The mixture A₅B₃C₃ in a two-dimensional trap, with Coulomb forces

Five bosons A of mass 2, three bosons B of mass 2 and three bosons C of mass 3 move in ℝ², each with p²/2m + ½mx² (ħ = ω = 1). A pair at distance r has V = 0.25/r for AA, V = 0.75/r for AB, V = 0.5/r for AC, V = 2.25/r for BB, V = 1.5/r for BC and V = 1/r for CC. E is the ground-state energy.

Bounds, including those on the pairs' levels, are rounded outwards (lower ones down, upper ones up). The gap and its percentage come from the printed numbers.

The total mass is 10 + 6 + 9 = 25. Post's identity makes H − 1 a sum of pair terms ½wp² + ½kr² + V, with k = mm′/25 and w = (m + m′)²/(25mm′). Bazley's projection certifies their levels.
pair | number | k | w | √(wk) | first order | level ≥
AA | 10 | 4/25 | 4/25 | 0.1600 | 0.1600 + 0.4431 | 0.4564
AB | 15 | 4/25 | 4/25 | 0.1600 | 0.1600 + 1.3293 | 0.8088
AC | 15 | 6/25 | 1/6 | 0.2000 | 0.2000 + 0.9708 | 0.7565
BB | 3 | 4/25 | 4/25 | 0.1600 | 0.1600 + 3.9880 | 1.5359
BC | 9 | 6/25 | 1/6 | 0.2000 | 0.2000 + 2.9124 | 1.3931
CC | 3 | 9/25 | 4/25 | 0.2400 | 0.2400 + 2.1708 | 1.2722
So E ≥ 1 + 10 × 0.4564 + 15 × 0.8088 + 15 × 0.7565 + 3 × 1.5359 + 9 × 1.3931 + 3 × 1.2722 = 50.0057.

The internal kinetic energy of A₅, B₃ and C₃ can be reshared, since any normalized mix of pᵢ − P/N, pⱼ − P′/N′ and two species' relative momentum is conjugate to r, with P and P′ their total momenta. A share s from N bosons of total mass M gives like pairs w = 4s/M, and n unlike pairs √w = Σ√(s(N − 1)²/Mn) + √((M + M′)²/25MM′n). A gives 0.38 (was 2/5) to AA, 0.25 (was 6/25) to AB and 0.37 (was 9/25) to AC; B gives 0.4 (was 2/5) to AB, 0.24 (was 6/25) to BB and 0.36 (was 9/25) to BC; C gives 0.38 (was 2/5) to AC, 0.25 (was 6/25) to BC and 0.37 (was 9/25) to CC (1.4 s to optimize).
pair | w, rounded down | √(wk) | first order | level ≥
AA | 0.38 × 2/5 ≥ 0.15200 | 0.1559 | 0.1559 + 0.4488 | 0.4532
AB | [√(0.25 × 8/75) + √(0.4 × 2/45) + √(64/5625)]² ≥ 0.16265 | 0.1613 | 0.1613 + 1.3239 | 0.8099
AC | [√(0.37 × 8/75) + √(0.38 × 4/135) + √(361/33750)]² ≥ 0.16662 | 0.2000 | 0.2000 + 0.9709 | 0.7565
BB | 0.24 × 2/3 ≥ 0.16000 | 0.1600 | 0.1600 + 3.9880 | 1.5359
BC | [√(0.36 × 2/27) + √(0.25 × 4/81) + √(1/54)]² ≥ 0.16850 | 0.2011 | 0.2011 + 2.9045 | 1.3940
CC | 0.37 × 4/9 ≥ 0.16444 | 0.2433 | 0.2433 + 2.1560 | 1.2750
Now E ≥ 1 + 10 × 0.4532 + 15 × 0.8099 + 15 × 0.7565 + 3 × 1.5359 + 9 × 1.3940 + 3 × 1.2750 = 50.0067.

From above take exp(−½Σar²), with a = 0.082 for AA, 0.058 for AB, 0.085 for AC, −0.038 for BB, 0.026 for BC and 0.061 for CC. A pair has ⟨r²⟩ = R and ⟨1/r⟩ = √(π/R), where R is its resistance in a network of conductances a. Modes within A have stiffness 5 × 0.082 + 3 × 0.058 + 3 × 0.085 = 0.839, within B have stiffness 5 × 0.058 − 3 × 0.038 + 3 × 0.026 = 0.254 and within C have stiffness 5 × 0.085 + 3 × 0.026 + 3 × 0.061 = 0.686. Energies are rounded up.
pair | R | (1/2)a(1/m + 1/m′) | (1/2)kR | ⟨V⟩ | all such pairs
AA | 2/0.839 ≈ 2.384 | 0.0410 | 0.1908 | 0.2870 | 5.1880
AB | (4/5)/0.839 + (2/3)/0.254 + 1/1.068 ≈ 4.515 | 0.0290 | 0.3612 | 0.6257 | 15.2385
AC | (4/5)/0.839 + (2/3)/0.686 + 1/1.4594 ≈ 2.6105 | 0.0355 | 0.3133 | 0.5486 | 13.4610
BB | 2/0.254 ≈ 7.874 | −0.0190 | 0.6300 | 1.4213 | 6.0969
BC | (2/3)/0.254 + (2/3)/0.686 + 1/0.7511 ≈ 4.928 | 0.0109 | 0.5914 | 1.1977 | 16.2000
CC | 2/0.686 ≈ 2.9155 | 0.0204 | 0.5248 | 1.0381 | 4.7499
With the centre of mass, E ≤ 61.9343.

So 50.0067 ≤ E ≤ 61.9343. The gap 11.9276 is 31% of the trial state's Σ|⟨V⟩| = 38.6, and resharing gained little. Gaussians of the unrounded widths overshoot the reshared levels by totals of 0.5648 for AA, 2.9252 for AB, 2.0597 for AC, 1.5767 for BB, 3.7098 for BC and 0.9483 for CC, leaving 0.1431 for the trial state's extra kinetic energy and rounding.

Scaling every V gives:
V for AB | A's share to AB | Post | reshared | upper
0.15/r | 0.22 | 23.004 | 23.007 | 24.892
3/r | 0.24 | 111.688 | 111.688 | 151.209